Local energies of the spin-(½, 1) Ising bond-alternating chain with single-ion anisotropy and a field along x

Each cell n ∈ ℤ has spins aₙ and bₙ of lengths ½ and 1 (ħ = 1), and

H = Σₙ [aᶻₙbᶻₙ − 0.5 bᶻₙaᶻₙ₊₁ + 0.5 (bᶻₙ)² − 0.75 (aˣₙ + bˣₙ)].

Bound the ground-state energy per cell, e, by Barta's inequality with Jastrow functions.

Bounds are rounded outwards (lower ones down, upper ones and ⟨H⟩ up), but values after ≈ are rounded to the nearest. Gaps come from the printed bounds.

No off-diagonal element in the z basis is positive. The ground state is then nonnegative, so for any ψ > 0, e is an average of the local energy Hψ/ψ per cell over configurations, and at least its minimum. For spins of length s and z component m, put ψ = φ Π √binomial(2s, s + m). A step from m to m ± 1 then contributes s ∓ m in place of a square root. A pattern lists the sites in the order a₁, b₁, a₂, … and repeats. In patterns, +, 0 and − are m = 1, 0 and −1.

For φ = 1 the local energy is −0.375 on ↑+, −1.125 on ↑0, −0.875 on ↑−, −0.75 on ↑+↑0, −1.25 on ↑0↓+ and −1.375 on ↑−↓+, and a search of all patterns finds nothing lower than −1.375.

For φ = Πₙ u^((bᶻₙ)²), lowering aᶻₙ multiplies φ by 1; lowering bᶻₙ, by u^(−2bᶻₙ + 1) (with the values before the move).

pattern | local energy | at u = 7/6
↑+ | 0.375 − 0.75u⁻¹ | −0.2679
↑0 | −0.375 − 0.75u | −1.2500
↑− | −0.125 − 0.75u⁻¹ | −0.7679
↑+↑0 | −0.375(u⁻¹ + u) | −0.7589
↑0↓+ | −0.5 − 0.375(u⁻¹ + u) | −1.2589
↑−↓+ | −0.625 − 0.75u⁻¹ | −1.2679

Each piece of the local energy depends on at most two consecutive spins, so a configuration is a path through overlapping words, and the lowest is a cycle. The table shows a few, including the lowest from a search of them all, the pattern ↑−↓+, so e ≥ −71/56 ≈ −1.2679.

For φ = Πₙ u^(2 aᶻₙbᶻₙ) v^((bᶻₙ)²) w^(2 bᶻₙaᶻₙ₊₁), lowering aᶻₙ multiplies φ by u^(−2bᶻₙ) w^(−2bᶻₙ₋₁); lowering bᶻₙ, by u^(−2aᶻₙ) v^(−2bᶻₙ + 1) w^(−2aᶻₙ₊₁).

pattern | local energy | at u = 4/5, v = 4/5, w = 6/5
↑+ | 0.75 − 0.375u⁻²w⁻² − 0.75u⁻¹v⁻¹w⁻¹ | −0.6335
↑0 | −0.375 − 0.375(u⁻¹vw⁻¹ + uvw) | −0.9755
↑− | 0.25 − 0.75uv⁻¹w − 0.375u²w² | −0.9956
↑+↑0 | 0.375 − 0.1875(u⁻² + u⁻¹vw⁻¹ + w⁻² + uvw) − 0.375u⁻¹v⁻¹w⁻¹ | −0.8367
↑+↓− | 1.25 − 0.375u⁻²w² − 0.75u⁻¹v⁻¹w | −1.0000
↑0↓0 | −0.375 − 0.375(u⁻¹vw + uvw⁻¹) | −1.0250
↑−↓+ | −0.25 − 0.75uv⁻¹w⁻¹ − 0.375u²w⁻² | −1.0417
↑0↓+↓0↑− | 0.125 − 0.1875(u⁻¹vw + w² + uvw⁻¹ + u²) − 0.375uv⁻¹w | −1.0400

With words of three spins, the search finds no cycle below the pattern ↑−↓+, so e ≥ −25/24 ≈ −1.0417.

A matrix-product state of bond dimension 16 gives e ≤ −0.98154. Each row below optimizes one factor for every product of z components of its type and of even degree. Distances count places in the order above. The factors printed above were simplified, so a row of the same type can do better. A gap is the distance to −0.98154 as a fraction of that bound's depth below the infinite-temperature energy of 1/3.

products | factors | e ≥ | gap | some lowest patterns | ⟨H⟩ in ψ | time
one site | 1 | −1.261 | 21% | ↑0, ↑−↓+ | −0.823 | 0.01 s
pairs, distance ≤ 1 | 3 | −1.030 | 3.7% | ↑+↓−, ↑0↓0, ↑−↓+ | −0.9778 | 0.01 s
pairs, distance ≤ 2 | 5 | −0.995 | 1.0% | ↑0, ↑0↓+, ↑−↓+ | −0.98122 | 0.03 s
pairs, distance ≤ 3 | 7 | −0.9903 | 0.67% | ↑0, ↓0, ↑+↓+ | −0.98147 | 0.06 s
pairs, distance ≤ 4 | 9 | −0.9892 | 0.58% | ↑0, ↓0, ↑0↓+ | −0.98145 | 0.1 s
pairs, distance ≤ 5 | 11 | −0.9886 | 0.54% | ↑0, ↓0, ↑+↓− | not computed | 0.7 s
degree ≤ 4, distance ≤ 2 | 9 | −0.9903 | 0.67% | ↑0, ↓0, ↑0↓+ | −0.98137 | 0.05 s
degree ≤ 4, distance ≤ 3 | 19 | −0.9856 | 0.31% | ↑+, ↑0, ↑− | −0.98152 | 0.4 s

So local energies and that state give −0.9856 ≤ e ≤ −0.98154. The lower bound comes from the optimized factors of the row “degree ≤ 4, distance ≤ 3”, by a separate certificate that is not printed. For comparison, locally translation-invariant density matrices on five spins give e ≥ −0.9827 (0.08 s), a gap of 0.00116, which is 3.5 times narrower than the 0.00406 of local energies. Altogether, with those density matrices, −0.9827 ≤ e ≤ −0.98154.